Lower bounds from spin-reflection positivity for the heptatrienyl radical in the Pariser–Parr–Pople model

The molecule is C₇H₉, with the SMILES [CH2]C=CC=CC=C. Its seven carbons, numbered in that order, have one π orbital each, and the six bonds are 1–2–…–7. The Hamiltonian is H = −t Σ hᵢⱼ + U Σ nᵢ↑nᵢ↓ + Σ Vᵢⱼ(nᵢ − 1)(nⱼ − 1), where hᵢⱼ = Σσ (c†ᵢσ cⱼσ + h.c.) hops along a bond. Here t = 2.4 eV and U = 11.26 eV. The geometry is idealized as flat, with bonds of 1.4 Å and 120° angles; 1–2–3–4, 2–3–4–5, 3–4–5–6 and 4–5–6–7 are trans. The last sum has each pair of atoms once. At r Å apart, Vᵢⱼ is Ohno's form U/√(1 + (Ur/14.4)²) rounded to 0.01 eV, which at the shortest distances gives 7.59 eV at 1.40 Å, 5.25 eV at 2.425 Å and 3.67 eV at 3.704 Å.

E(M) is the lowest energy of this finite lattice model with seven π electrons and Sᶻ = M, that is, with total spin at least M. We certify these energies and the spin gap.

Bounds are rounded outwards (lower ones down, upper ones up), unless marked ≈. Differences and percentages come from the printed numbers.

Atoms 1, 3, 5 and 7 form one sublattice, against three in the other, and we start from half the difference, M = 1/2. Exchange particles and holes for the down spins, with a sign on one sublattice. A state becomes a 35×35 matrix W, indexed by the occupations a of four up electrons and b of four down holes. H acts as L(W) = TW + WT + D∘W, where T is the spinless hopping, ∘ multiplies entries, and D(a, b) = ½Σᵢⱼ Vᵢⱼ(aᵢ − bᵢ)(aⱼ − bⱼ) with Vᵢᵢ = 11.26 eV. Moving one electron from atom 1 to 2 costs D = 11.26 − 7.59 = 3.67 eV. The matrix V has no eigenvalue below 2.43 eV, so the cross term −a·Vb is minus a Gram matrix.

Replacing a Hermitian W by |W| can't raise that term and changes no other, so some lowest state has W₀ ⪰ 0 (Lieb). If W ≻ 0 and L(W) ⪰ eW, then E(1/2) tr(W₀W) = tr(W₀L(W)) ≥ e tr(W₀W). This matrix form of Barta's bound needs only 35×35 factorizations for 1,225 amplitudes. The Hückel levels are ±4.435, ±3.394, ±1.837 and 0 eV. W = 1 has L(W) = 2T, so the lowest four give e ≈ 2×(−9.666) = −19.332 eV. The best determinant found gives −12.61839 eV and a converged Lanczos vector −13.49442 eV. Errors below are measured from the latter, as shares of the correlation energy between the two, 0.87603 eV.

The matrix exp(−βT) is a projected spin-density-wave state, and multiplying its entries by exp(−gD), a Jastrow factor, keeps it positive (β and g are in 1/eV). With tr W² = 1 and δ = 10⁻⁷ added to the diagonal, the largest e and the Rayleigh quotient bracket E(1/2) (a dash is below −100):

β | g = 0 | g = 0.02 | g = 0.05 | g = 0.07 | g = 0.1
0.3 | [−16.0, −12.3] | [−14.7, −12.1] | [−14.7, −11.7] | [−14.9, −11.4] | [−15.2, −10.9]
0.5 | [–, −12.93] | [−42, −13.07] | [−15.9, −13.12] | [−14.07, −13.05] | [−14.24, −12.80]
0.7 | [–, −12.72] | [−78, −13.01] | [−26, −13.28] | [−15.6, −13.35] | [−14.05, −13.28]
1.5 | [–, −12.1] | [–, −12.59] | [−47, −13.06] | [−34, −13.25] | [−25, −13.38]
3 | [–, −12.0] | [–, −12.4] | [−65, −12.96] | [−46, −13.17] | [−32, −13.33]
10 | [–, −11.9] | [–, −12.4] | [−67, −12.95] | [−47, −13.17] | [−33, −13.33]

The best lower bound here, at β = 0.7 and g = 0.1, errs by 63%, and the best upper bound, at β = 1.5 and g = 0.1, by 13%. The latter state's own lower bound is worse than that of W = 1. Lanczos vectors grown from W = 1 needn't be positive, so δ is tuned for their lower bounds.

steps | least eigenvalue of W | δ | E(1/2) ≥ | error | E(1/2) ≤ | error
4 | −0.03 | 0.1 | −14.78 | 147% | −12.338 | 132%
8 | −0.004 | 0.1 | −14.22 | 83% | −13.444 | 5.8%
12 | −4×10⁻⁴ | 0.01 | −13.61 | 13% | −13.49381 | 0.070%
16 | 3×10⁻⁵ | 0.001 | −13.506 | 1.3% | −13.49441 | 0.0011%

After 51 Lanczos steps, W's eigenvalues begin 0.937, 0.221, 0.172, 0.131 and 0.101. With δ = 10⁻⁷ it proves −13.49443 ≤ E(1/2) ≤ −13.49442 eV, in 0.03 s. Other sectors go the same way.

M | size of W | free electrons | E(M) ≥ | E(M) ≤ | E(M) − E(M − 1)
1/2 | 35 | −19.332 | −13.4945 | −13.4944 | –
3/2 | 21 | −15.658 | −10.7393 | −10.7392 | [2.7551, 2.7553]
5/2 | 7 | −8.870 | −5.8764 | −5.8763 | [4.8628, 4.8630]
7/2 | 1 | 0.000 | 0.0000 | 0.0000 | [5.8763, 5.8764]

So the ground state is a doublet, and the lowest state of higher spin is 2.7551 to 2.7553 eV above it, against 3.674 eV for free electrons.